Beyond T2 with three-electron density matrices: singlet diaminocarbene (H₂NCNH₂) with C–N at 1.6 Å, (6e, 6o)

The model geometry, chosen for the singlet, is planar C2v, with these bond lengths in Å: each C–N 1.34; N1–H1, N2–H3 1.02; N1–H2, N2–H4 1.01. Angles: N2–C–N1 113°, H1–N1–C 125°, H2–N1–C 119°. Dihedral: N2–C–N1–H1 0°. From there C–N1 and C–N2 are set to 1.6 Å, the pieces moving rigidly. H is the Coulomb Hamiltonian of 6 electrons in the 6 natural orbitals of a ¹A₁ CASSCF/cc-pVDZ solution, with 9 inner orbitals (5 a₁, 1 a₂, 3 b₂) kept full. This finite model is defined by its integrals in double precision, and its lower bounds say nothing about the continuum.

Orbitals (C2v labels; main atomic weights):
1 (b₁): π(C–N); N 2p 78%, C 2p 21%
2 (b₂): σ(C–N); N 2p 49%, C 2p 35%
3 (a₁): σ(C–N); N 2p 43%, C 2p 40%
4 (a₁): σ*(C–N); C 2p 36%, N 2p 29%, C 2s 20%
5 (b₂): σ*(C–N); C 2p 60%, N 2p 24%
6 (b₁): π*(C–N); C 2p 75%, N 2p 22%

The determinant Φ with occupations |222000⟩ lies at −148.9696 hartree. E is H's lowest singlet eigenvalue, in millihartree (mEh) from there, and −E will be called the correlation energy. How much of the gap that the two-electron conditions leave do the four three-electron conditions close, and which of them matter?

Energy bounds are rounded outwards (lower ones down, upper ones up). The gaps and percentages that follow come from the printed numbers.

⟨H⟩ is linear in the one- and two-electron density matrices (the moments), so its minimum under conditions that every state obeys is a lower bound, here certified in interval arithmetic. The minimizing moments are called the optimum. With annihilators a, occupations n = a†a and their total N, ⟨B†B⟩ ≥ 0 for any linear combination B of monomials aa (D), a†a† (Q) or a†a (G). For aaa (T1) or a†aa (T2), the three-electron terms cancel in ⟨B†B + BB†⟩ ≥ 0. The moments are spin-invariant, and obey the sum rules ⟨X(N − 6)⟩ = ⟨XS_z⟩ = 0 for X = 1 or a†a.

Full CI (55 ¹A₁ functions) gives a state Ψ with the leading weights |222000⟩ 0.954, |211110⟩ 0.011, |121101⟩ 0.0072, |112011⟩ 0.0062, |220200⟩ 0.0060, |022002⟩ 0.0054. Ψ proves E ≤ −72.5041 and is numerically exact, so a lower bound's gap to that is its own slack. With two-electron moments alone:
conditions | E ≥ | gap | gap over −E | seconds
DQG | −76.18 | 3.6759 | 5.1% | 0.2
DQG+T1 | −73.735 | 1.2309 | 1.7% | 0.3
DQG+T1+T2 | −72.801 | 0.2969 | 0.41% | 0.6

T1 and T2 each ask only that a sum of two squares be positive. With three-electron moments as further unknowns, each square can be held positive alone: ⟨B†B⟩ ≥ 0 for B of type aaa (D3) and a†a†a† (Q3), which add up to T1, and a†aa (E3) and a†a†a (F3), which add up to T2. The sum rules, now also with X = a†a†aa, tie the 20 electron triples to the 15 pairs. The unknowns grow from 120 to 835, and the new conditions are matrices of these sizes, by spatial symmetry.
operators | a₁ | a₂ | b₁ | b₂
D3, Q3, spin 1/2 | 18 | 16 | 18 | 18
D3, Q3, spin 3/2 | 4 | 8 | 4 | 4
E3, F3, spin 1/2 | 56 | 48 | 56 | 56
E3, F3, spin 3/2 | 22 | 24 | 22 | 22

Each line below adds some of them to DQG+T1+T2. An eigenvalue is the least value of a condition's mean square over B with coefficients of norm 1, and the last column has those below −10⁻⁵ of the conditions left out, at the optimum found. That optimum is uncertified. Its three-electron moments do not enter ⟨H⟩ and need not be unique, so one violated inequality can sometimes be mended at no cost, even where the whole condition cannot.
added | E ≥ | gap over −E | share of the DQG+T1+T2 gap closed | seconds | eigenvalues
D3 and Q3 | −72.800 | 0.41% | 0.3% | 2.4 | E3 −0.0018, F3 −0.0019
E3 | −72.5208 | 0.023% | 94% | 2.7 | Q3 −0.00006, F3 −0.00009
F3 | −72.5207 | 0.023% | 94% | 2.7 | D3 −0.00006, E3 −0.00009
E3 and F3 | −72.5080 | 0.0054% | 99% | 3.5 | –
all four | −72.5079 | 0.0052% | 99% | 4.5 | –

With D3 and Q3, the optimum violates F3, for example on orbitals 1 [π(C–N)], 2, 3 [σ(C–N)] and 4, 5 [σ*(C–N)]. Take B₁ = a†₂↓a†₃↑a₄↓, B₂ = a†₃↑a†₃↓a₅↓ and B₃ = a†₁↑a†₁↓a₅↓.
rounded mean of | Ψ | optimum
B₁†B₁ = (1−n₂↓)(1−n₃↑)n₄↓ = n₄↓ − n₂↓n₄↓ − n₃↑n₄↓ + n₂↓n₃↑n₄↓ | 0.002756 | 0.002753
B₂†B₂ = (1−n₃↑)(1−n₃↓)n₅↓ | 0.001302 | 0.001163
B₃†B₃ = (1−n₁↑)(1−n₁↓)n₅↓ | 0.000248 | 0.000133
B₁†B₂ = (1−n₃↑)a†₃↓a†₄↓a₅↓a₂↓ | 0.001645 | 0.001685
B₁†B₃ = a†₄↓a₃↑a₂↓a†₁↑a†₁↓a₅↓ = a†₁↑a†₁↓a†₄↓a₅↓a₃↑a₂↓ | 0.000309 | 0.000189
B₂†B₃ = n₅↓a†₁↑a†₁↓a₃↓a₃↑ | 0.000225 | 0.000302
For B = B₁ − 2B₂ + 2B₃, the last column gives ⟨B†B⟩ = 0.002753 + 4×0.001163 + 4×0.000133 − 4×0.001685 + 4×0.000189 − 8×0.000302 = −0.000463, against 0.001812 in Ψ. T2 lets this pass, because the optimum's ⟨BB†⟩ is about 8.7, which makes up for it. Imposing this 3×3 block alone gains next to nothing.

The optima can be compared with Ψ. In this selection, n with no arrow counts both spins, and S is an orbital's spin.
rounded mean of | Ψ | all four | DQG+T1+T2 | DQG
n₁ | 1.974 | 1.974 | 1.973 | 1.970
n₂ | 1.967 | 1.967 | 1.967 | 1.967
n₃ | 1.966 | 1.966 | 1.966 | 1.961
n₄ | 0.038 | 0.038 | 0.039 | 0.039
n₅ | 0.028 | 0.028 | 0.029 | 0.032
n₆ | 0.026 | 0.026 | 0.027 | 0.031
a†₄↑a†₄↓a₃↓a₃↑ | −0.078 | −0.078 | −0.078 | −0.089
a†₆↑a†₆↓a₁↓a₁↑ | −0.074 | −0.074 | −0.075 | −0.080
a†₅↑a†₅↓a₂↓a₂↑ | −0.062 | −0.062 | −0.063 | −0.075
S₁·S₆ | −0.009 | −0.009 | −0.009 | −0.010
S₂·S₃ | −0.008 | −0.008 | −0.009 | −0.005

So −72.5079 ≤ E ≤ −72.5041. The three-electron conditions divide the gap by about 0.2969/0.0038 = 78, for 7.5 times the run time.